Both bounds from the moments of r₁₂: masses 4/3 and 1 with the repulsion 1/(10r)

In the 3D continuum, two particles around a fixed centre have, in scaled units,
H = 3p₁²/8 + p₂²/2 − 1/r₁ − 1/r₂ + V, with V = 1/(10r₁₂).
Bound the lowest energy E.

Final and intermediate bounds are rounded outwards (lower ones down, upper ones up), with their terms rounded in the safe direction and Δ down. Gaps come from the printed bounds.

1. The bare state. Without V the ground state is φ = exp(−4r₁/3 − r₂), at −7/6, and the next level is 3/8 higher. That alone gives E ≥ −1.16667. Convolving the two clouds gives u = r₁₂ the density −(18432u/343 − 1024u²/49)e^(−2u) + (18432u/343 + 768u²/49)e^(−8u/3), so
⟨1/u⟩ = 244/343, ⟨u⟩ = 5295/2744, ⟨u²⟩ = 75/16, ⟨u³⟩ ≈ 13.6750, ⟨u⁴⟩ = 23805/512, ⟨u⁵⟩ ≈ 180.395.

2. Lower bounds. For any f(u), write ⟨f⟩φ as fφ plus a part orthogonal to φ. A state's overlap with the first is limited by its ⟨V⟩, and with the second by its excitation energy, through Cauchy–Schwarz. So E ≥ −7/6 + Δ whenever 0 < Δ < 3/8 and ⟨f⟩²/Δ ≥ ⟨f²/V⟩ + Var f/(3/8 − Δ).
f = 1 is Bazley's choice: ⟨1/V⟩ ≤ 19.297 allows Δ = 0.05182, so E ≥ −1.11485.
f = 1 − 0.2u: f² = 1 − 0.4u + 0.04u², ⟨f⟩ ≥ 0.61406, ⟨f²/V⟩ ≤ 6.0167 and Var f ≤ 0.03856. As 0.61406²/0.06141 ≥ 6.0167 + 0.03856/(3/8 − 0.06141), E ≥ −1.10526.
f = 1 − 0.38u + 0.042u²: f² = 1 − 0.76u + 0.2284u² − 0.03192u³ + 0.001764u⁴, ⟨f⟩ ≥ 0.46360, ⟨f²/V⟩ ≤ 3.2466 and Var f ≤ 0.03467. As 0.46360²/0.06400 ≥ 3.2466 + 0.03467/(3/8 − 0.06400), E ≥ −1.10267.

3. Upper bounds. The trial state g(u)φ lies ⟨(7/8)g′² + Vg²⟩/⟨g²⟩ above −7/6.
g = 1: E ≤ −7/6 + 0.071138 ≤ −1.09552.
g = 1 + 0.05u: g² = 1 + 0.1u + 0.0025u² and g′² = 0.0025, so E ≤ −7/6 + (0.002188 + 0.081620)/1.2046 ≤ −1.09709.
A quadratic term would gain less than 0.0002 (uncertified).

Result: −1.10267 ≤ E ≤ −1.09709. Relative to the trial energy's rise above step 1, 0.06958, the gaps are 25.5% (constant f), 11.7% (linear f) and 8.0% (quadratic f). A large basis gives −1.09739 (uncertified), 0.00528 above the lower bound and 0.0003 below the upper.